A donor with three different masses

The masses along x, y and z are 1, 1.25 and 5/3. In effective atomic units H = ½p_x² + 0.4p_y² + 0.3p_z² − 1/r. Enclose E, the lowest level with even parity under x → −x, odd parity under y → −y and odd parity under z → −z, in the 3D continuum.

Bounds are rounded outwards (lower ones down, upper ones up), and each ε up to which W ≥ 0 is proved is rounded down. Gaps and percentages come from the printed numbers.

Lowering every inverse mass to 0.6 leaves a Coulomb level with n = 3, so E ≥ −1/(2·0.6·3²) ≥ −0.09260. The kinetic energy contains 0.3(p_x² + p_y² + p_z²) and 0.1(p_x² + p_y²). Each can take part of the charge, as a Coulomb problem in 3 and 2 dimensions with n ≥ 3 and 3/2. Shares in the ratio 5.4 : 0.45 give E ≥ −1/11.7 ≥ −0.08548. From above, the trial function r² e^(−λr) with nℓ, abs(m) = 3d, 1 has ⟨H⟩ = (13/35)λ² − (1/3)λ, and λ = 0.45 gives E ≤ −0.07478.

To prove E ≥ ε, show that H − ε has no negative eigenvalue. For a share t of the kinetic energy, write H − ε = [t(p² + λ²)/2 − 1/r] + W. The bracket is diagonal in the Sturmians, which are Coulomb functions with the common exponent λ and ⟨1/r⟩ = 1. Its entries are tλn − 1, with n = radial nodes + ℓ + 1, so only the first few are negative. W is a sum of squares ‖Xψ‖². Projecting each Xψ on a few Sturmians can only lower it, and leaves a finite matrix (Bazley–Fox).

Take t = 0.6, λ = 0.51 and ε = −0.07804, so that W = 0.2p_x² + 0.1p_y² + 0.00001. Drop the last term, which is positive. Let c₁ to c₈ be ψ's coefficients on (nℓ, abs(m)) = (3d, 1), (4d, 1), (5d, 1), (5g, 3), (5g, 1), (6d, 1), (6g, 3), (6g, 1). The bracket is nonnegative on all others, and on these it gives
  −0.082c₁² + 0.224c₂² + 0.53c₃² + 0.53c₄² + 0.53c₅² + 0.836c₆² + 0.836c₇² + 0.836c₈².
Projected on n ≤ 5, the term in p_x² adds
  0.04250(c₁ + (2√6/15)c₂ − (√21/21)c₃ − √2 c₄ + (√14/7)c₅ − (√14/35)c₆ − (√5/5)c₇ + (√35/35)c₈)²
  + 0.04080(c₂ − (√21/14)c₆ − (√30/4)c₇ + (√210/28)c₈)².
The term in p_y² adds
  0.06460(c₁ + (17√6/114)c₂ − 0.1149c₃ + (25√2/76)c₄ + 0.5275c₅ − (2√14/133)c₆ + (5√5/76)c₇ + 0.1668c₈)²
  + 0.06845(c₂ + (9√14/119)c₃ − (√3/102)c₄ − (√21/238)c₅ − (4√21/119)c₆ + (5√30/68)c₇ + 0.4567c₈)²
  + 0.04629(c₃ − (√42/108)c₄ − (√6/36)c₅ + (√6/4)c₆ − (√105/54)c₇ − (√15/18)c₈)²
  + 0.02833(c₄ + (√10/10)c₇)²
  + 0.02833(c₅ + (√10/10)c₈)²
  + 0.02550(c₆)²
  + 0.02550(c₇)²
  + 0.02550(c₈)².
The sum has the diagonal 0.0251, 0.346, 0.585, 0.657, 0.589, 0.886, 0.964, 0.895. Eliminating c₈ down to c₁ gives the pivots 0.895, 0.963, 0.885, 0.588, 0.655, 0.584, 0.340, 0.014. With no negative pivots, E ≥ −0.07804.

Now every square is projected on n ≤ N + 1 and ℓ ≤ max ℓ + 1. The upper bound is Rayleigh–Ritz's on n ≤ N, with its own λ, and both are checked in interval arithmetic.
N | max ℓ | functions | λ | t | lower | upper | gap/binding | seconds, given λ
3 | 2 | 1 | 0.55 | 0.5 | −0.07640 | −0.07478 | 0.021 | 0.02
4 | 3 | 2 | 0.5 | 0.59 | −0.07595 | −0.07478 | 0.015 | 0.02
5 | 4 | 5 | 0.65 | 0.35 | −0.075618 | −0.075552 | 8.7e-4 | 0.03
7 | 6 | 14 | 0.65 | 0.35 | −0.0755835 | −0.0755745 | 1.2e-4 | 0.03
9 | 8 | 30 | 0.8 | 0.23 | −0.07557844 | −0.075577807 | 8.4e-6 | 0.03
12 | 11 | 70 | 0.8 | 0.23 | −0.075577955 | −0.075577852 | 1.4e-6 | 0.03
16 | 12 | 154 | 1 | 0.15 | −0.0755778744 | −0.0755778688 | 7.4e-8 | 0.1
The binding energy obeys 0.0755778688 ≤ −E ≤ 0.0755778744, and relative gaps use its lower end. The earlier lower bounds fall short of the best upper one by 23% (heaviest mass), 13% (split charge) and 3.3% (the worked projection).

At N = 7 and ε = −0.0755835, W = 0.325p_x² + 0.225p_y² + 0.125p_z² + 0.001646. Without the term in p_x², the bound is −0.088; without p_y², the bound is −0.106; without p_z², the bound is −0.093.

At N = 7 and λ = 0.65, a small t leaves more Sturmians with tλn < 1, and a large t makes W ≥ 0 fail sooner:
t | 1/(tλ) | W ≥ 0 is proved up to ε = | lower
0.03 | 51.3 | −0.00634 | none found
0.09 | 17.1 | −0.01902 | none found
0.2 | 7.69 | −0.04225 | −0.075591
0.35 | 4.40 | −0.07394 | −0.0755835
0.47 | 3.27 | −0.09929 | −0.0993

The best Ritz function's moments (uncertified), with the first trial's in brackets, are ⟨1/r⟩ ≈ 0.151 (0.150), ⟨x²⟩ ≈ 11.8 (9.88), ⟨y²⟩ ≈ 30.8 (29.6), ⟨z²⟩ ≈ 25.6 (29.6), ⟨p_x²⟩ ≈ 0.0244 (0.0289), ⟨p_y²⟩ ≈ 0.0838 (0.0868) and ⟨p_z²⟩ ≈ 0.0997 (0.0868). The weights of ℓ = 2, 4 and 6 are 0.9896, 0.0103 and 8.5e-5.

Other levels, bounded the same way:
sector | level | lower | upper | level − E ≥ | ≤
even in x, even in y, even in z | 1 | −0.634746 | −0.634688 | −0.559169 | −0.559110
even in x, even in y, odd in z | 1 | −0.176213 | −0.176195 | −0.100636 | −0.100617
even in x, odd in y, even in z | 1 | −0.157549 | −0.157539 | −0.081972 | −0.081961

Varying the mass along z:
mass along z | binding at least | at most
0.5 | 0.043769 | 0.043772
7/6 | 0.065235 | 0.065237
5/3 | 0.075577 | 0.075578
7/3 | 0.085879 | 0.085883